A Schur complement for two bosons and an impurity on a square

The bonds ⟨ij⟩ are 1–2, 1–4, 2–3, 3–4. Two bosons hop with amplitude −t and an impurity with −t′. Two bosons on one site have energy U, and each boson on the impurity's site adds V. Enclose the lowest eigenvalue E₀ for
  (a) t = 1; t′ = 3; U = −2; V = 6
  (b) t = 1; t′ = 1; U = −8; V = −2
  (c) t = 1; t′ = 3; U = 12; V = −4

Bounds, including intermediate ones, are rounded outwards (lower ones down, upper ones up). Percentages come from the rounded numbers as printed.

(a) Let ψ depend on the particles' sites, in the order named. No off-diagonal element is positive, so by Perron–Frobenius some ground state is nonnegative and has every symmetry. Up to the site permutations (1 2 3 4) and (1 3), and exchanging the bosons, the amplitudes (with their weights) are ψ₁ on [1,1,1] (4), ψ₂ on [1,1,2] (8), ψ₃ on [1,1,3] (4), ψ₄ on [1,2,1] (16), ψ₅ on [1,2,3] (16), ψ₆ on [1,3,1] (8), ψ₇ on [1,3,2] (8). The weight w counts the configurations that share an amplitude. H is symmetric for the squared norm Σ wψ², and ⟨H⟩ = Σ wψ(Hψ)/Σ wψ². On the amplitudes, H acts as
  (Hψ)₁ = 10ψ₁ − 6ψ₂ − 4ψ₄
  (Hψ)₂ = −3ψ₁ − 2ψ₂ − 3ψ₃ − 2ψ₄ − 2ψ₅
  (Hψ)₃ = −6ψ₂ − 2ψ₃ − 4ψ₅
  (Hψ)₄ = −ψ₁ − ψ₂ + 3ψ₄ − 3ψ₅ − ψ₆ − ψ₇
  (Hψ)₅ = −ψ₂ − ψ₃ − 3ψ₄ − 3ψ₅ − ψ₆ − ψ₇
  (Hψ)₆ = −2ψ₄ − 2ψ₅ + 6ψ₆ − 6ψ₇
  (Hψ)₇ = −2ψ₄ − 2ψ₅ − 6ψ₆

Single out ψ₅, which has the lowest diagonal entry. Call its index a, and write Hₐₖ for the coefficient of ψₖ in (Hψ)ₐ. The block Q of the other amplitudes has no positive off-diagonal element. So for any positive vector u, it exceeds the diagonal matrix of the ratios dₖ = (Qu)ₖ/uₖ by a sum of squares. Eliminating those amplitudes then proves H ≥ E, if E is below every dₖ and Σₖ HₐₖHₖₐ/(dₖ − E) ≤ Hₐₐ − E. With u = (10, 25, 31, 9, 8, 11) the ratios are −43/5, −191/25, −212/31, −3, −9/2, −6, and E = −8.99 passes:
  2/(−191/25 + 8.99) + 4/(−212/31 + 8.99) + 9/(−3 + 8.99) + 2/(−9/2 + 8.99) + 2/(−6 + 8.99) ≤ 5.9577 ≤ −3 + 8.99 = 5.99.

For an upper bound, ψ = (6, 15, 19, 5, 10, 5, 7) has Hψ = (−50, −135, −168, −48, −91, −42, −60) and ⟨H⟩ = (−1200 − 16200 − 12768 − 3840 − 14560 − 1680 − 3360)/(144 + 1800 + 1444 + 400 + 1600 + 200 + 392) ≤ −8.9645. Second-order perturbation theory, Hₐₐ − Σₖ HₐₖHₖₐ/(Hₖₖ − Hₐₐ), gives −3 − 2 − 4 − 3/2 − 2/9 − 2/3 ≈ −11.389, provably too low.

Hence −8.99 ≤ E₀ ≤ −8.9645, a gap of 0.37% of the trial energy's depth below the best unsymmetrized configuration (at −2). Numerically (uncertified) E₀ ≈ −8.9707, so the lower bound has 76% of the slack.

(b) Now
  (Hψ)₁ = −12ψ₁ − 2ψ₂ − 4ψ₄
  (Hψ)₂ = −ψ₁ − 8ψ₂ − ψ₃ − 2ψ₄ − 2ψ₅
  (Hψ)₃ = −2ψ₂ − 8ψ₃ − 4ψ₅
  (Hψ)₄ = −ψ₁ − ψ₂ − 3ψ₄ − ψ₅ − ψ₆ − ψ₇
  (Hψ)₅ = −ψ₂ − ψ₃ − ψ₄ − ψ₅ − ψ₆ − ψ₇
  (Hψ)₆ = −2ψ₄ − 2ψ₅ − 2ψ₆ − 2ψ₇
  (Hψ)₇ = −2ψ₄ − 2ψ₅ − 2ψ₆

Single out ψ₁. With u = (4, 3, 2, 1, 1, 1) the ratios are −41/4, −12, −13/2, −12, −10, −8, and E = −13.26 passes:
  2/(−41/4 + 13.26) + 4/(−13/2 + 13.26) ≤ 1.2562 ≤ −12 + 13.26 = 1.26.

With u = (13, 8, 6, 3, 2, 2) the ratios are −10, −51/4, −19/3, −34/3, −13, −11, and E = −13.21 passes:
  2/(−10 + 13.21) + 4/(−19/3 + 13.21) ≤ 1.2048 ≤ −12 + 13.21 = 1.21.

For an upper bound, ψ = (20, 6, 3, 3, 1, 1, 1) has Hψ = (−264, −79, −40, −38, −15, −12, −10) and ⟨H⟩ = (−21120 − 3792 − 480 − 1824 − 240 − 96 − 80)/(1600 + 288 + 36 + 144 + 16 + 8 + 8) = −6908/525 ≤ −13.1580. Second-order perturbation theory gives −12 − 1/2 − 4/9 ≈ −12.944, provably too high.

Hence −13.21 ≤ E₀ ≤ −13.1580, a gap of 4.5% of the trial energy's depth below the best unsymmetrized configuration (at −12). Numerically E₀ ≈ −13.1660, so the lower bound has 85% of the slack.

(c) Now
  (Hψ)₁ = 4ψ₁ − 6ψ₂ − 4ψ₄
  (Hψ)₂ = −3ψ₁ + 12ψ₂ − 3ψ₃ − 2ψ₄ − 2ψ₅
  (Hψ)₃ = −6ψ₂ + 12ψ₃ − 4ψ₅
  (Hψ)₄ = −ψ₁ − ψ₂ − 7ψ₄ − 3ψ₅ − ψ₆ − ψ₇
  (Hψ)₅ = −ψ₂ − ψ₃ − 3ψ₄ − 3ψ₅ − ψ₆ − ψ₇
  (Hψ)₆ = −2ψ₄ − 2ψ₅ − 4ψ₆ − 6ψ₇
  (Hψ)₇ = −2ψ₄ − 2ψ₅ − 6ψ₆

Single out ψ₄. With u = (3, 2, 2, 5, 9, 7) the ratios are 0, −1/2, −4, −7, −88/9, −64/7, and E = −11.52 passes:
  4/(0 + 11.52) + 2/(−1/2 + 11.52) + 9/(−7 + 11.52) + 2/(−88/9 + 11.52) + 2/(−64/7 + 11.52) ≤ 4.5092 ≤ −7 + 11.52 = 4.52.

With u = (11, 7, 6, 20, 35, 27) the ratios are 2/11, −1, −25/3, −27/4, −342/35, −250/27, and E = −11.5 passes:
  4/(2/11 + 11.5) + 2/(−1 + 11.5) + 9/(−27/4 + 11.5) + 2/(−342/35 + 11.5) + 2/(−250/27 + 11.5) ≤ 4.4773 ≤ −7 + 11.5 = 4.5.

For an upper bound, ψ = (4, 2, 2, 11, 7, 13, 10) has Hψ = (−40, −30, −16, −127, −81, −148, −114) and ⟨H⟩ = (−640 − 480 − 128 − 22352 − 9072 − 15392 − 9120)/(64 + 32 + 16 + 1936 + 784 + 1352 + 800) = −7148/623 ≤ −11.4735. Second-order perturbation theory gives −7 − 4/11 − 2/19 − 9/4 − 2/3 − 2/7 ≈ −10.671, provably too high.

Hence −11.5 ≤ E₀ ≤ −11.4735, a gap of 0.35% of the trial energy's depth below the best unsymmetrized configuration (at −4). Numerically E₀ ≈ −11.4800, so the lower bound has 75% of the slack.